Delsarte–Yudin and Cohn–Woo three-point bounds for 39 particles on the sphere S⁷ with the Yukawa repulsion exp(−1.2r)/r

N = 39 classical particles lie on the unit sphere in ℝ⁸, and r is the chord between two. The energy E sums exp(−1.2r)/r over all 741 pairs, and E₀ is its minimum.

Bounds are rounded outwards (lower ones down, upper ones up). The percentages that pairs and triples leave or close come from the printed bounds.

Write exp(−1.2r)/r as f(t), with t = x·y = 1 − r²/2. The zonal polynomials of S⁷ are P₁ = t, P₂ = (8t² − 1)/7, P₃ = (10t³ − 3t)/7, P₄ = (40t⁴ − 20t² + 1)/21, … By the addition theorem, each structure factor S_k = 1 + (2/39) Σ_pairs P_k(t) is a sum of squares. For h = Σ c_k P_k,
E = 760.5 c₀ − 19.5 h(1) + Σ_pairs (f − h) + 19.5 Σ_(k≥1) c_k S_k,
so E₀ ≥ 760.5 c₀ − 19.5 h(1) if h ≤ f and c₁, c₂, … ≥ 0.

Where should h touch f? The uniform moments are ⟨t^j⟩ = 0, 1/8, 0, 3/80, … If S₁ to S_m vanished, a particle's 38 partners would have Σ t^j = 39⟨t^j⟩ − 1 = −1, 31/8, −1, 37/80, … up to j = m. Rule m, the Gauss or Radau quadrature for these sums, puts w partners at each root t of a polynomial. As f's derivatives are nonnegative, its Hermite interpolant there is an h ≤ f. Each has c_k ≥ 0, and proves E₀ ≥ 19.5 Σ w f. The last column is the rule's own 1 + Σ w P_(m+1)(t), which no real configuration can make negative. All entries are calculated from the unrounded t and w.
m | polynomial | t (w) | f(t) | lower bound | S_(m+1)
1 | 38t + 1 | −1/38 (38) | 0.1251 | 92.6 | −4.4
2 | (t + 1)(296t − 23) | −1 (3.67), 0.078 (34.33) | 0.04536, 0.1443 | 99.84 | −3.8
3 | 240t² + 56t − 23 | −0.447 (13.81), 0.214 (24.19) | 0.07629, 0.1772 | 104.128 | 0.27
At m = 4 the rule needs w = −0.35 at t = −1. Rule 3 has S₅ = 2.0, S₆ = 1.4, S₇ = 0.35, S₈ = 0.85, S₉ = 1.3, and nothing negative up to k = 16, so by duality those degrees add nothing.

For an explicit h of degree 3, round the nodes to −0.45, −0.45, 0.2, 0.2 (doubled where h is tangent). Calculated unrounded and shown to 6 decimals, f's divided differences are
order 0: 0.076087, 0.076087, 0.173272, 0.173272
order 1: 0.079852, 0.149515, 0.272675
order 2: 0.107174, 0.189476
order 3: 0.126619
h = 0.076087 + 0.079852(t + 0.45) + 0.107174(t + 0.45)² + 0.126619(t + 0.45)²(t − 0.2)
= 0.128595 + 0.179158t + 0.195807t² + 0.126619t³
= 0.153071 + 0.217143 P₁ + 0.171331 P₂ + 0.088633 P₃.
Here f − h = (t + 0.45)²(t − 0.2)² f⁽⁴⁾(ξ)/24 ≥ 0, h(1) = 0.630178 and E₀ ≥ 104.12.

Could real particles follow rule 3? Call its shells A, B. The polynomials ℓ_a = Σ ℓ_ak P_k that are 1 on shell a and 0 on the others are 0.3237 − 1.5114 P₁, 0.6763 + 1.5114 P₁. Sums of their products would be uniform averages, so a pair in shell c, at t, would carry 39 Σ ℓ_ak ℓ_bk P_k(t)/n_k − ℓ_a(1)δ_bc − ℓ_b(1)δ_ac triangles with the other sides a and b, where n_k = 1, 8 counts harmonics. The table uses the unrounded t and ℓ.
ab on c | Gram determinant | count
AA on A | 0.22 | 1.478
AB on A | 0.639 | 11.333
BB on A | 0.667 | 12.856
AA on B | 0.639 | 6.471
AB on B | 0.667 | 7.34
BB on B | 0.882 | 15.849
The counts aren't all integers. About one particle, each of its B partners would see others at azimuthal cosines −0.517 (×7.34), 0.176 (×15.849), so (from the unrounded values) their structure factors on S⁶ would start 0, 0, 0.11, 0.8, 2.01, 1.02.

For three distinct particles x, y, z let u = x·y, v = x·z, p = y·z − uv and q = (1 − u²)(1 − v²). The zonal polynomials of the azimuths about x become Q₀ = 1, Q₁ = p, Q₂ = (7p² − q)/6, Q₃ = (3p³ − pq)/2, Q₄ = (33p⁴ − 18p²q + q²)/16, Q₅ = (143p⁵ − 110p³q + 15pq²)/48, … Averaged over triples, M_k[i, j] = 37⟨u^i v^j Q_k⟩ + ⟨u^(i+j) (1 − u²)^k⟩ is positive semidefinite, by the same addition theorem, and the Gram determinant requires q ≥ p². A semidefinite program adds this up to total degree D, and interval arithmetic verifies its bound.
D | moments | nearest shells t (w) with w > 0.06, uncertified | lower bound | seconds
6 | 22 | −0.45 (13.8), 0.21 (24.2) | no gain | 0.2
8 | 40 | −0.45 (13.8), 0.21 (24.2) | no gain | 0.4
10 | 66 | −0.45 (13.8), 0.21 (24.2) | no gain | 0.7
12 | 101 | −0.45 (13.8), 0.21 (24.2) | no gain | 1.7

The best of 1000 numerical descents has, numerically, 2 kinds of site (36 + 3). Its pairs lie at t = −0.600 (×18), −1/2 (×39), −0.447 (×36), −0.446 (×144), −0.100 (×72), 0.200 (×180), 0.224 (×72), 0.246 (×144), 0.300 (×36), where f = 0.06534, 0.07224, 0.07630, 0.07637, 0.1137, 0.1733, 0.1799, 0.1867, 0.2043 (at the unrounded t). Its verified energy gives 104.128 ≤ E₀ ≤ 104.306. Random positions average 120.25, so the correlation energy (the amount that the upper bound saves) is 15.94. Pairs alone leave 1.1% of the correlation energy. Triples close 0% of that at D = 6, 0% at D = 8, 0% at D = 10 and 0% at D = 12, leaving 1.1%.